Gap of a frustration-free condensate with 3 modes

N bosons with annihilators a, b, c have the Hamiltonian H/N, where H = 2B₁†B₁ + B₂†B₂ + 2B₃†B₃ + B₄†B₄ + 3B₅†B₅ + 3B₆†B₆ and
B₁ = a² − ac
B₂ = a² − b²
B₃ = a² − c²
B₄ = ab − ac
B₅ = ab − bc
B₆ = b² − c²
Bound the least nonzero level Δ as N → ∞.

All bounds are rounded outwards (lower ones down, upper ones up). The percentage width comes from the printed bounds.

H is a sum of positive terms hᵢⱼ, one for each pair of particles. On monomials in the creation operators it acts by differentiation, and is an integer matrix. Two particles: H = [[10,0,−2,−2,0,−4], [0,4,−1,0,−3,0], [−4,−1,3,0,0,0], [−2,0,0,8,0,−6], [0,−3,0,0,3,0], [−4,0,0,−6,0,10]] on a²,ab,ac,b²,bc,c². So a pair term has norm at most 15.869.

Upper bounds. A condensate φ on which every B vanishes has zero energy. Move one boson to an eigenvector of the weighted sum of ∇B∇Bᵀ/|φ|². That state is an eigenstate of H/N up to an error of order 1/√N, so each nonzero eigenvalue x is at least Δ. For example, by amplitudes a:b:c,
1:1:1 has [[17,−4,−13], [−4,17,−13], [−13,−13,26]]/3, x(x − 7)(x − 13) = 0, so Δ ≤ 7.

Lower bounds. H² sums products of pair terms that coincide (≥ 0), share one particle (T) or are disjoint (R ≥ 0). If T + tR ≥ κH for n particles and some fixed t, averaging over the n-subsets of N particles gives T + tR(n − 3)/(N − 3) ≥ κH(N − 2)/(n − 2). For large N the left side is at most H², so Δ ≥ κ/(n − 2). For n = 3, κ is the least generalized eigenvalue away from the zero mode. On the class of connected states on which H acts:
a³,a²b,a²c,ab²,abc,ac²,b³,b²c,bc²,c³: H = [[30,0,−4,−2,0,−4,0,0,0,0], [0,18,−2,0,−5,0,−6,0,−4,0], [−12,−2,16,0,0,−4,0,−2,0,−12], [−6,0,0,16,−1,−6,0,−6,0,0], [0,−10,0,−2,10,−2,0,0,−6,0], [−12,0,−4,−6,−1,16,0,0,0,0], [0,−2,0,0,0,0,24,0,−6,0], [0,0,−2,−6,0,0,0,14,0,−18], [0,−4,0,0,−3,0,−18,0,16,0], [0,0,−4,0,0,0,0,−6,0,30]], T = [[624,4,−116,−56,6,−88,0,20,0,48], [12,226,−54,6,−81,18,−144,4,−2,24], [−348,−54,212,52,9,−44,12,24,8,−312], [−168,6,52,186,−13,−66,0,−138,6,108], [36,−162,18,−26,110,−26,144,6,−90,0], [−264,18,−44,−66,−13,170,0,36,0,0], [0,−48,4,0,24,0,384,0,−132,0], [60,4,24,−138,3,36,0,204,0,−468], [0,−2,8,6,−45,0,−396,0,210,0], [48,8,−104,36,0,0,0,−156,0,600]], κ = 0.06009
So Δ ≥ 0.0600.

Lower bounds on Δ as n grows. Knabe's version uses only the n-particle gap ε and the pair term's norm, and the other columns are κ/(n − 2):
n | largest matrix | gap ε of H ≥ | Knabe (ε − 15.869)/(n − 2) | t = 0 | t = 1 | t = 100 | seconds
3 | 10 | 2.382 | none | 0.0600 | 0.0600 | 0.0600 | 0.02
4 | 15 | 4.927 | none | 0.710 | 1.33 | 6.912 | 0.03
5 | 21 | 8.323 | none | 0.984 | 2.01 | 6.964 | 0.03
7 | 36 | 17.67 | 0.3602 | 1.23 | 3.08 | 6.983 | 0.03
10 | 66 | 38.13 | 2.78 | 1.39 | 4.48 | 6.9904 | 0.04
15 | 136 | 89.35 | 5.65 | 1.51 | 6.63 | 6.9944 | 0.09
25 | 351 | 166.3 | 6.54 | 1.59 | 6.79 | 6.9969 | 0.6

So 6.9969 ≤ Δ ≤ 7, a width of 0.044% of the upper bound. A worst state (uncertified) at n = 25, t = 100 has mean composition 34:34:32%, against 33:33:33% (100% in all before rounding) for the best condensate above.